An organic radical with 17 nuclei, in a field

An electron spin 1/2 has H = 200 Sᶻ + Σ A S·I (model values, MHz) with 3 × ²H (I = 1, A = 6), 4 × ¹H (I = 1/2, A = 5), 6 × ¹H (I = 1/2, A = −20) and 4 × ¹⁴N (I = 1, A = −24). Bound the lowest energy E at M = Sᶻ + Σ Iᶻ = −17/2, −1/2 and 13/2.

Bounds are rounded outwards (lower ones down, upper ones up), and the pieces' minima and the coefficients in Hψ/ψ are rounded down. Gains and percentages come from the printed bounds.

A star of bonds has no sign problem, so by Perron–Frobenius each group's total spin K is maximal in the lowest state, K = (3, 2, 3, 4). Give each a piece A S·K + βSᶻ − μm, with m = Sᶻ + Kᶻ. These sum to H − μM if Σβ = 200 + 3μ, and then E ≥ μM + the sum of their minima. Their lower Breit–Rabi levels are −A/4 − μm − ½√(A²(K+½)² + 2Aβm + β²), or AK/2 ± β/2 − μm in the stretched states m = ±(K+½). With μ = 0, β = (117, 83, 0, 0) gives E ≥ −67.908 − 46.776 − 30.000 − 48.000 = −192.684 at every M.

Barta's bound is E ≥ min Hψ/ψ for any ψ > 0, with the off-diagonal elements made negative. View a group as 2K qubits with n up, and take ψ = Π zⁿ. To the diagonal energy, flip-flops add −Σ|A|z(2K − n)/2 with the electron up, and −Σ|A|n/(2z) with it down.

M = −17/2. The basis state Sᶻ = −1/2, Kᶻ = (1, −2, −3, −4) gives E ≤ −(200 + 6×1 − 5×2 + 20×3 + 24×4)/2 = −176. With μ = −2.98 the minima are:
  A = 6, β = 170.8, at m = −1/2: −1.5 − 1.49 − ½√(21² − 1024.8 + 170.8²) ≥ −87.532
  A = 5, β = 59.09, at m = −3/2: −1.25 − 4.47 − ½√(12.5² − 886.35 + 59.09²) ≥ −31.996
  A = −20, β = −16.75, at m = −7/2 (stretched): −30 + 8.375 − 10.43 ≥ −32.055
  A = −24, β = −22.08, at m = −7/2: 6 − 10.43 − ½√(108² − 3709.44 + 22.08²) ≥ −50.371
So E ≥ −87.532 − 31.996 − 32.055 − 50.371 + 25.33 = −176.624. With z = (10.09, 3.136, 0.752, 0.7844), Hψ/ψ is at least:
  electron up, Σn = 3: −169.403 + 33.27n₁ + 10.34n₂ − 2.48n₃ − 2.588n₄, least at (0, 0, 0, 3): −177.167
  electron down, Σn = 4: −164 − 3.298n₁ − 3.298n₂ − 3.298n₃ − 3.299n₄, least at (0, 0, 0, 4): −177.196
So E ≥ −177.196 by Barta. Diagonalizing 55 states certifies [−176.59834, −176.59833], with ⟨Kᶻ⟩ ≈ (0.72, −1.75, −2.99, −3.98).

M = −1/2. The basis state Sᶻ = −1/2, Kᶻ = (3, 2, −1, −4) gives E ≤ −(200 + 6×3 + 5×2 + 20×1 + 24×4)/2 = −172. With μ = 6 the minima are:
  A = 6, β = 24, at m = 5/2: −1.5 − 15 − ½√(21² + 720 + 24²) ≥ −37.339
  A = 5, β = 19, at m = 3/2: −1.25 − 9 − ½√(12.5² + 285 + 19²) ≥ −24.413
  A = −20, β = 80, at m = −5/2: 5 + 15 − ½√(70² + 8000 + 80²) ≥ −49.463
  A = −24, β = 95, at m = −7/2: 6 + 21 − ½√(108² + 15960 + 95²) ≥ −68.720
So E ≥ −37.339 − 24.413 − 49.463 − 68.720 − 3 = −182.935. With z = (4.67, 5.8, 2.7, 2.1), Hψ/ψ is at least:
  electron up, Σn = 11: −341.66 + 17.01n₁ + 17n₂ + 17n₃ + 13.2n₄, least at (0, 3, 0, 8): −185.06
  electron down, Σn = 12: −164 − 3.643n₁ − 2.932n₂ + 6.296n₃ + 6.285n₄, least at (6, 4, 0, 2): −185.016
So E ≥ −185.06 by Barta. Diagonalizing 405 states certifies [−179.3500, −179.3499], with ⟨Kᶻ⟩ ≈ (2.98, 1.99, −1.91, −3.09).

M = 13/2. The basis state Sᶻ = −1/2, Kᶻ = (3, 2, 3, −1) gives E ≤ −(200 + 6×3 + 5×2 − 20×3 + 24×1)/2 = −96. With μ = 9.4 the minima are:
  A = 6, β = 1, at m = 5/2: −1.5 − 23.5 − ½√(21² + 30 + 1²) ≥ −35.863
  A = 5, β = 4, at m = 3/2: −1.25 − 14.1 − ½√(12.5² + 60 + 4²) ≥ −22.970
  A = −20, β = 92.2, at m = 3/2: 5 − 14.1 − ½√(70² − 5532 + 92.2²) ≥ −53.454
  A = −24, β = 131, at m = 1/2: 6 − 4.7 − ½√(108² − 3144 + 131²) ≥ −78.827
So E ≥ −35.863 − 22.970 − 53.454 − 78.827 + 61.1 = −130.014. With z = (8.028, 9.833, 3.708, 3.257), Hψ/ψ is at least:
  electron up, Σn = 18: −613.986 + 27.084n₁ + 27.082n₂ + 27.08n₃ + 27.084n₄, least at (6, 4, 6, 2): −126.506
  electron down, Σn = 19: −164 − 3.374n₁ − 2.755n₂ + 7.303n₃ + 8.315n₄, least at (6, 4, 6, 3): −126.501
So E ≥ −126.506 by Barta. Diagonalizing 135 states certifies [−122.982, −122.981], with ⟨Kᶻ⟩ ≈ (2.96, 1.98, 1.25, 0.69).

Each bound's distance from the upper end of E's enclosure, relative to that end's gain below the basis state. The last two bounds optimize a log ψ that is quadratic in the n's:
M | gain | pieces | Barta | quadratic, lower | quadratic, upper
−17/2 | 0.59833 | 4.3% | 99.9% | −176.59899 (0.11%) | −176.59831 (<0.01%)
−1/2 | 7.3499 | 49% | 78% | −180.47 (15%) | −179.3477 (0.030%)
13/2 | 26.981 | 26% | 13% | −123.40 (1.6%) | −122.980 (<0.01%)